Ground-state conditions that use the Hamiltonian: 8 electrons in 6 orbitals of the molecule CC(O)N=C=O

The molecule C₃H₅NO₂ (SMILES CC(O)N=C=O, with its heavy atoms numbered from the left). Bond lengths in Å: C2–N 1.43; N–C5 1.19; C5–O6 1.16. We keep 8 electrons in 6 localized RHF/6-31G orbitals, and freeze the other 38. Filled in the mean field: 1 = σ(C2–N), 2 = π(C5–O6), 3 = π(N–C5), 4 = π′(N–C5). Empty: 5 = π*(N–C5–O6), 6 = σ*(C2–N).

H = Σ h_pq E_pq + ½ Σ (pq|rs)(E_pq E_rs − δ_qr E_ps), where E_pq = a_p†a_q + b_p†b_q, and a and b annihilate up and down electrons. Our bounds are for this finite model, defined by these rounded integrals, with h_pq = h_qp, (pq|rs) = (qp|rs) = (rs|pq) and all others zero. Repulsion integrals under 10 were replaced by their mean field. All energies are in millihartree.
h11 = −4027, h22 = −2743, h33 = −3666, h44 = −3619, h55 = −2893, h66 = −2692, h12 = −5, h13 = −78, h14 = 7, h15 = 38, h16 = 552, h23 = 13, h24 = −59, h25 = 201, h35 = −112, h36 = 89, h45 = −312, h56 = 29
(11|11) = 741, (11|22) = 211, (11|33) = 508, (11|44) = 504, (11|55) = 374, (11|66) = 662, (22|22) = 672, (22|33) = 262, (22|44) = 281, (22|55) = 443, (22|66) = 189, (33|33) = 605, (33|44) = 520, (33|55) = 431, (33|66) = 451, (44|44) = 561, (44|55) = 459, (44|66) = 440, (55|55) = 529, (55|66) = 327, (66|66) = 673
(13|13) = 40, (14|14) = 40, (15|15) = 21, (16|16) = 159, (24|24) = 14, (25|25) = 78, (34|34) = 32, (35|35) = 30, (36|36) = 22, (45|45) = 101, (46|46) = 19, (56|56) = 11
(11|13) = 28, (11|15) = −29, (11|16) = −67, (11|24) = −24, (11|25) = −52, (11|35) = 36, (11|36) = −18, (11|45) = 119, (11|56) = 11, (22|13) = −17, (22|16) = −29, (22|25) = 113, (22|35) = −25, (22|45) = −73, (33|13) = 22, (33|16) = −121, (33|25) = −56, (33|35) = 40, (33|36) = −28, (33|45) = 82, (44|16) = −117, (44|25) = −65, (44|35) = 25, (44|36) = −13, (44|45) = 76, (55|13) = −13, (55|16) = −81, (55|24) = 22, (55|25) = −26, (55|45) = −33, (66|13) = 32, (66|15) = −23, (66|24) = −22, (66|25) = −44, (66|35) = 34, (66|36) = −14, (66|45) = 105
(13|35) = 10, (13|36) = −24, (13|45) = 20, (14|15) = 24, (14|34) = 11, (14|35) = 11, (14|46) = −23, (14|56) = −17, (15|45) = −11, (15|46) = −15, (15|56) = −14, (16|25) = 15, (16|35) = −14, (16|36) = 14, (16|45) = −42, (24|25) = −17, (24|45) = −31, (34|35) = 13, (35|45) = 33, (36|45) = −12, (46|56) = 13

We want to raise a lower bound on the energy E of the lowest singlet by using that it is an eigenstate, and not just any state. The variational 2-RDM (two-electron reduced density matrix) lower bound, or bootstrap, is a semidefinite program. Its unknowns are the one- and two-body moments (expectation values), and it minimizes ⟨H⟩ under conditions that the true state meets. The moments that it finds, the minimizer, need not be those of any state. They can be taken real, and averaged over spin rotations. They obey the sum rules ⟨N⟩ = 8, ⟨E_pq N⟩ = 8⟨E_pq⟩ and ⟨S²⟩ = 0, with ⟨b_p†a_q S₊⟩ = 0 since S₊ = Σ a_p†b_p annihilates a singlet. The usual conditions are ⟨O†O⟩ ≥ 0 for every O that removes two electrons (the P condition), adds two (Q) or moves one (G), and each splits into a singlet and a triplet block by the spin of O. We first tried the removal, attachment and spin-flip conditions below on top of P, Q and G, with thresholds just under the exact ones, but together they closed under 1% of the gap. So, to give them more to do, we start with G alone. At each step we try further conditions, going on to larger ones, up to a limit, if none gains much. We shortlist them by their results, and from that list keep the cheapest that gains at least three quarters as much as the best.

For orbital 1, say, α1 = a1†a1, β1 = b1†b1, α1′ = 1 − α1, n1 = E11, m1 = 2 − n1, S1 is its spin, and z1, s1 and d1 project on zero, single and double occupation. A configuration lists the number of electrons in each orbital. The upper bound comes from a trial state, here the lowest singlet eigenvector, at −16671.860. Its main configurations, with their weights rounded down, are 222200 97.7%, 222020 0.77%, 022202 0.52%, 202220 0.34%, 122111 0.15%, 221120 0.14%. Numbers are computed in floating point unless they are called proved. Proved bounds are rounded outwards. Unproved energies and gains can be off by 1 in their last digit, as we round them so that they add up. Working uses the printed numbers, an expectation value given without working uses the unrounded moments, and a 0 may be a small number rounded.

If O takes the state into sectors whose energies are all at least E + Δ, then ⟨O†[H, O]⟩ ≥ Δ⟨O†O⟩. With O a combination of single annihilators (removal) or creators (attachment), this is a matrix condition on the two-body moments, as in the extended Koopmans theorem. For spin flips, O is a combination of the a_p†b_q, and we add the same inequality for O†, which cancels the three-body terms.

We need proved thresholds Δ. The trial state proves E ≤ −16671.860, and P, Q and G prove these bounds on the neighbouring sectors, all rounded outwards.
Removing an electron gives a doublet, at least −16264.752. So removal energies are at least −16264.752 − (−16671.860) ≥ 407.
Adding an electron gives a doublet, at least −16386.870. So attachment energies are at least −16386.870 − (−16671.860) ≥ 284.
Flipping a spin gives a triplet, at least −16374.727. So spin-flip energies are at least −16374.727 − (−16671.860) ≥ 297.

Step 1. G alone gives −16686.319, which leaves a gap of 14.459. We show a few of the moments, rounded, in units of 10⁻³. We mostly pick ones that differ a lot from the trial state's, or that a test below depends on.
moment | meaning | trial state | minimizer
m2 | holes in π(C5–O6) | 8 | 21
n5 | electrons in π*(N–C5–O6) | 31 | 54
z1 | σ(C2–N) empty | 5 | 7
z2 | π(C5–O6) empty | 4 | −1
m1n6 | holes in σ(C2–N) times electrons in σ*(C2–N) | 24 | 38
S2·S3 | spin correlation of π(C5–O6) and π(N–C5) | 0 | −12
E54² | a pair from π′(N–C5) to π*(N–C5–O6) | −175 | −244
Against the trial state, the minimizer changes the terms of H that move no electrons by +15.75. Among the others, it saves most on moving a pair from π′(N–C5) to π*(N–C5–O6) (−6.91), then a pair from σ(C2–N) to σ*(C2–N) (−6.80), then a pair from π(C5–O6) to π*(N–C5–O6) (−6.65).
With K = n5 + n6 electrons excited, ⟨K(K − 1)⟩/⟨K⟩ would be 1 for double excitations alone. It is 1.00 in the trial state and 2.03 in the minimizer, whose excitations come in larger bunches.

The largest Δ at which each condition holds in the trial state is 453 for removal, 297 for attachment and 312 for spin flips, and in the minimizer 461, 308 and 17. That leaves out the eigenvectors of the right-hand side's matrix with eigenvalues under 0.0001.

At each step we search separately for broken removal, attachment and spin-flip inequalities, and reserve up to two numbered tests for them in this step, and up to one in each later step, even if other kinds of test promise more. To find the other numbered tests, we scan thousands of simple inequalities at the minimizer, and pick a few that it breaks, favouring short ones with a large estimated gain.

(1) This tests the energy of flipping a spin in π(C5–O6), with O = a2†b2. We write out the commutator's largest terms, with the moments as plain numbers, and add the others last.
⟨[O†, [H, O]]⟩ = ⟨107 E42 − 15 E61E52 + 113 E52m2 + (112/3) S2·S4 − 24 E42m1 + 208 S2·S5 − 15 E61E25 + …⟩ = 107(0.006) − 15(−0.0373) + 113(0.0031) + (112/3)(−0.0047) − 24(−0.0052) + 208(−0.0006) − 15(0.0072) + (−0.14) ≈ 1.13
⟨O†O + OO†⟩ = ⟨m2 − 2 z2⟩ = 0.0236
With Δ = 297, ⟨[O†, [H, O]]⟩ − Δ⟨O†O + OO†⟩ = 1.13 − 297(0.0236) ≈ −5.88, which is impossible. The trial state gives 0.52.

(2) X = n6 − m1, the electrons in σ(C2–N) and σ*(C2–N) less 2, takes integer values, so X² ≥ X.
⟨X⟩ = ⟨n6 − m1⟩ = 26 − 16 = 10
⟨X²⟩ = ⟨m1 + n6 + 2 z1 + 2 d6 − 2 m1n6⟩ = 16 + 26 + 2(7) + 2(12) − 2(38) = 4
⟨½X(X − 1)⟩ = ½(4) − ½(10) = −3, which is impossible. The trial state gives 0.5.

Erdahl's T2 condition is ⟨O†O + OO†⟩ ≥ 0 for any sum O of products of a creator followed by two annihilators. The three-body terms cancel. Three sets in braces give the orbitals for each of O's three factors. Doublet or quartet limits O to that spin. We can ask that a few orbitals have a positive reduced density matrix, with only the electron numbers and spins that the other orbitals can complete. Its higher moments are new unknowns, shared with any other condition on those orbitals.
A condition's cost is its number of Lagrange multipliers: one for an equation or inequality, and r(r + 1)/2 for each spin block with r rows, which makes 2034 for P, Q and G. Its least eigenvalue is that of its matrix at the current minimizer, in the moments' units, with a row for each distinct product of operators. Its gain is the rise in the bound when we add it and solve again. A density matrix has a row for each allowed state. Higher moments are chosen to make the least eigenvalue as large as possible, even where kept conditions share them.
To search for good orbitals for a type of condition, we estimate the gains of many choices, solve with up to three of the most promising, and list the best. Other candidates may just take the orbitals of a numbered test. In all we solve with 14 conditions, and list 11.
condition | cost | least eigenvalue | gain
(2) alone | 1 | – | 0.405
(1) alone | 1 | – | 1.186
doublet T2 on {3}†{2,5}{2,5} | 10 | −7.8 | 1.210
density matrix of {2,5} | 15 | −2.9 | 5.424
removal energies ≥ 407 | 21 | – | 0.000
attachment energies ≥ 284 | 21 | – | 0.000
triplet Q | 120 | −4.6 | 3.205
triplet P | 120 | 2.9 | 0.000
singlet P | 231 | −28 | 3.227
singlet Q | 231 | −47 | 11.437
spin-flip energies ≥ 297 | 666 | – | 2.011
We keep singlet Q, and the gap falls to 3.022.

Step 2. The unit is now 10⁻⁴.
moment | meaning | trial state | minimizer
z1 | σ(C2–N) empty | 54 | 63
m4n6 | holes in π′(N–C5) times electrons in σ*(C2–N) | 26 | 111
n5n6 | electrons in π*(N–C5–O6) times electrons in σ*(C2–N) | 28 | 174
S1·S6 | spin correlation of σ(C2–N) and σ*(C2–N) | −11 | −15
E61² | a pair from σ(C2–N) to σ*(C2–N) | −1459 | −1527
⟨K(K − 1)⟩/⟨K⟩ is 1.50, against 1.00 in the trial state.

(3) The spin of σ(C2–N) can't pair fully with π′(N–C5) and σ*(C2–N) at once. They have spin j ≤ 1, and its product with a spin ½ is at least −(j + 1)/2. So S1·(S4 + S6) ≥ −s1.
⟨s1 + S1·S4 + S1·S6⟩ = 10 + (−6) + (−15) = −11, which is impossible. The trial state gives 2.5. Mixing in 11/13.5 ≈ 81% of the trial state would repair it, so alone it can close at most that much of the gap.

(4) The spin of σ*(C2–N) can couple to σ(C2–N) only while that holds one electron, and S1·S6 is −¾ in a singlet and ¼ in a triplet. So S1·S6 ≥ −¾ s1.
⟨¾ s1 + S1·S6⟩ = ¾(10) + (−15) = −7.5, which is impossible. The trial state gives 6.3.

The stability condition is ⟨[O†, [H, O]]⟩ ≥ 0 for every combination O of the E_pq, which keeps N and S and so can't lower the energy.
We solve with 16 conditions, and list 13. From a long list like this one we also drop some at random, but never the best of all.
condition | cost | least eigenvalue | gain
(3) alone | 1 | – | 0.285
density matrix of {1,6} | 15 | −1.2 | 0.303
density matrix of {2,5} | 15 | −1.5 | 0.155
removal energies ≥ 407 | 21 | – | 0.000
attachment energies ≥ 284 | 21 | – | 0.000
(4) for every choice of orbitals | 30 | – | 0.279
density matrix of {1,4,6} | 91 | −2.2 | 1.247
density matrix of {1,5,6} | 91 | −2.9 | 1.424
triplet P | 120 | 7.9 | 0.000
triplet Q | 120 | −10 | 0.712
singlet P | 231 | −73 | 0.640
spin-flip energies ≥ 297 | 666 | – | 0.000
stability condition | 666 | – | 0.000
The last addition has cut the gain of the density matrix of {2,5} from 5.424 to 0.155. We keep the density matrix of {1,5,6}, and the gap falls to 1.598.

Step 3.
moment | meaning | trial state | minimizer
m1n6 | holes in σ(C2–N) times electrons in σ*(C2–N) | 238 | 258
m4n6 | holes in π′(N–C5) times electrons in σ*(C2–N) | 26 | 70
n5n6 | electrons in π*(N–C5–O6) times electrons in σ*(C2–N) | 28 | 83
E54² | a pair from π′(N–C5) to π*(N–C5–O6) | −1754 | −1803
E64² | a pair from π′(N–C5) to σ*(C2–N) | −184 | −507
⟨K(K − 1)⟩/⟨K⟩ is 1.23, against 1.00 in the trial state.

(5) X = α1′ + α3′ + α4′ − α6 takes integer values, so X(X − 1) ≥ 0.
⟨½X(X − 1)⟩ = ⟨α6 + α1′α3′ + α1′α4′ − α1′α6 + α3′α4′ − α3′α6 − α4′α6⟩ = 76 + 3 + 8 − 68 + 1 − 8 − 16 = −4, which is impossible. The trial state gives 0.1.

T2′ extends T2 by letting each of its two squares add its own single annihilators, on any of the same orbitals, to O.
We solve with 29 conditions, and list 12.
condition | cost | least eigenvalue | gain
(5) alone | 1 | – | 0.121
attachment energies ≥ 284 | 21 | – | 0.000
removal energies ≥ 407 | 21 | – | 0.000
density matrix of {1,4,6} | 91 | −0.59 | 0.177
doublet T2 on {4,5}†{1,5}{1,6} | 105 | −9.6 | 0.117
triplet Q | 120 | −7.1 | 0.350
triplet P | 120 | 5.7 | 0.000
T2′ on {1,5,6}†{6}{4,5} | 231 | −14 | 0.109
singlet P | 231 | −29 | 0.296
density matrices of {1,4,6}, {2,3,5} and {2,4,5} | 273 | −0.83 | 0.408
density matrix of {1,4,5,6} | 507 | −1.3 | 0.906
spin-flip energies ≥ 297 | 666 | – | 0.000
We keep the density matrix of {1,4,5,6}, and the gap falls to 0.692.

Step 4. The unit is now 10⁻⁵.
moment | meaning | trial state | minimizer
m2n5 | holes in π(C5–O6) times electrons in π*(N–C5–O6) | 1507 | 1625
m3n6 | holes in π(N–C5) times electrons in σ*(C2–N) | 98 | 252
n5n6 | electrons in π*(N–C5–O6) times electrons in σ*(C2–N) | 283 | 460
E63² | a pair from π(N–C5) to σ*(C2–N) | −1974 | −4031
E31n6 | an electron from σ(C2–N) to π(N–C5), times electrons in σ*(C2–N) | −228 | −312
Against the trial state, the minimizer changes the terms of H that move no electrons by +1.06. Among the others, it saves most on moving a pair from π(N–C5) to σ*(C2–N) (−0.45), then two electrons from σ(C2–N) and π(C5–O6) to π*(N–C5–O6) and σ*(C2–N) (−0.27), then two electrons from π(N–C5) and π′(N–C5) to π*(N–C5–O6) and σ*(C2–N) (−0.17).

T1 is like T2, but for products of three annihilators.
(6) This tests the amplitude for moving a pair from σ(C2–N) to σ*(C2–N) with the T1 operators u = a1a6b6, v = a3a6b6, w = a4a6b6 and x = a1b1a3, writing (u,v) for ⟨u†v + vu†⟩.
(u,u) = ⟨α1α6β6 + α1′α6′β6′⟩ = ⟨α1′ − α1′α6 − α1′β6 + α6β6⟩ = 679 − 648 − 566 + 576 = 41
(v,v) = ⟨α3α6β6 + α3′α6′β6′⟩ = ⟨α3′ − α3′α6 − α3′β6 + α6β6⟩ = 203 − 73 − 52 + 576 = 654
(w,w) = ⟨α4α6β6 + α4′α6′β6′⟩ = ⟨α4′ − α4′α6 − α4′β6 + α6β6⟩ = 1027 − 61 − 87 + 576 = 1455
(x,x) = ⟨α1β1α3 + α1′β1′α3′⟩ = ⟨1 − α1′ − β1′ − α3′ + α1′β1′ + α1′α3′ + β1′α3′⟩ = 100000 − 679 − 679 − 203 + 552 + 20 + 19 = 99030
(u,v) = ⟨−a3†a1 + a3†a1α6 + a3†a1β6⟩ = −(−34) + (−93) + (−64) = −123
(u,w) = ⟨−a4†a1 + a4†a1α6 + a4†a1β6⟩ = −38 + (−21) + (−21) = −80
(u,x) = ⟨−a6†b6†b1a3⟩ = 656
(v,w) = ⟨−a4†a3 + a4†a3α6 + a4†a3β6⟩ = −(−340) + (−20) + (−26) = 294
(v,x) = ⟨a6†b6†b1a1⟩ = −7319
(w,x) = 0
For O = 18u + 15v − 2w + x, (O,O) = 324(41) + 225(654) + 4(1455) + 99030 + 540(−123) − 72(−80) + 36(656) − 60(294) + 30(−7319) − 4(0) = −8970, which is impossible. The trial state gives 17676. So alone it can close at most 8970/26646 ≈ 34% of the gap.

(7) This tests the amplitude for moving two electrons from σ(C2–N) and π(N–C5) to π(C5–O6) and π*(N–C5–O6) with the Q operators u = b2†b5† and v = b1†b3†.
⟨u†u⟩ = ⟨β2′β5′⟩ = ⟨β2′ − β2′β5⟩ = 396 − 422 = −26, which is already impossible
⟨v†v⟩ = ⟨β1′β3′⟩ = 20
⟨u†v⟩ = ⟨b2†b5†b3b1⟩ = 7
For O = 9u − v, ⟨O†O⟩ = 81(−26) + 20 − 18(7) = −2212, which is impossible. The trial state gives 71.

We solve with 14 conditions, and list 11.
condition | cost | least eigenvalue | gain
(7) alone | 1 | – | 0.066
(6) alone | 1 | – | 0.018
(6) with any coefficients | 10 | −16 | 0.018
attachment energies ≥ 284 | 21 | – | 0.000
removal energies ≥ 407 | 21 | – | 0.000
density matrix of {2,3,5} | 91 | −5.1 | 0.123
triplet Q | 120 | −53 | 0.248
triplet P | 120 | 42 | 0.000
doublet T2 on {2,3,4}†{6}{1,3,4} | 171 | −45 | 0.037
singlet P | 231 | −73 | 0.089
spin-flip energies ≥ 297 | 666 | – | 0.000
We keep triplet Q, and the gap falls to 0.444.

Step 5. The unit is now 10⁻⁴.
moment | meaning | trial state | minimizer
n6 | electrons in σ*(C2–N) | 137 | 143
m3n6 | holes in π(N–C5) times electrons in σ*(C2–N) | 10 | 20
n5n6 | electrons in π*(N–C5–O6) times electrons in σ*(C2–N) | 28 | 43
E63² | a pair from π(N–C5) to σ*(C2–N) | −197 | −342
E61E54 | electrons from σ(C2–N) to σ*(C2–N) and from π′(N–C5) to π*(N–C5–O6) | 652 | 672

Braces limit O to some orbitals.
We solve with 23 conditions, and list 12.
condition | cost | least eigenvalue | gain
attachment energies ≥ 284 | 21 | – | 0.000
removal energies ≥ 407 | 21 | – | 0.000
density matrix of {2,3,5} | 91 | −0.07 | 0.007
density matrix of {1,3,4} | 91 | −0.16 | 0.037
triplet P | 120 | 3.6 | 0.000
singlet P | 231 | −7.1 | 0.062
density matrix of {1,3,4,6} | 507 | −0.21 | 0.219
T2′ on {1,3,4} | 606 | −0.72 | 0.005
doublet T2 on {1,3,4}†{5,6}{1,3,4} | 666 | −1.9 | 0.036
spin-flip energies ≥ 297 | 666 | – | 0.000
T1 on {1,3,4,5,6} | 875 | −4.2 | 0.123
quartet T2 on {1,2,3,4,5,6}†{1,4,5,6}{3,4,5,6} | 1830 | −2.8 | 0.242
We keep the density matrix of {1,3,4,6}, and the gap falls to 0.225.

How much does the threshold matter? The least spin-flip energy, from the sectors' lowest eigenvalues, is 311.2. We impose the spin-flip condition with several thresholds, valid or not.
Δ | bound at the start | with our other additions
197 | −16684.996 | −16672.085
297 | −16684.308 | −16672.085
317 | −16683.094 | −16671.109
342 | over 100 above the trial state | over 100 above the trial state
412 | over 100 above the trial state | over 100 above the trial state
From Δ = 317 on, a result lies above the trial state's −16671.860. So a threshold that is only guessed can give a false bound.

Our five additions cost 1456. Leaving out each addition in turn would lose 2.420, 0.000, 0.510, 0.098 and 0.219. So the density matrix of {1,5,6} could now be dropped. For comparison, P, Q and G leave 1.419 alone, or 0.011 with all of T2′.

For the conditions that we kept, the Lagrange multipliers write H as a constant plus terms with nonnegative expectation values (a sum-of-squares certificate, too long to print). Rounding them and the trial state, checking in exact arithmetic and rounding the result outwards proves −16672.085 ≤ E ≤ −16671.860.
Evaluating the certificate in the trial state shows where the remaining gap is, rounded so as to add up: 0.146 in G, 0.017 in singlet Q, 0.001 in the density matrix of {1,5,6}, 0.031 in the density matrix of {1,4,5,6}, 0.020 in triplet Q and 0.010 in the density matrix of {1,3,4,6}.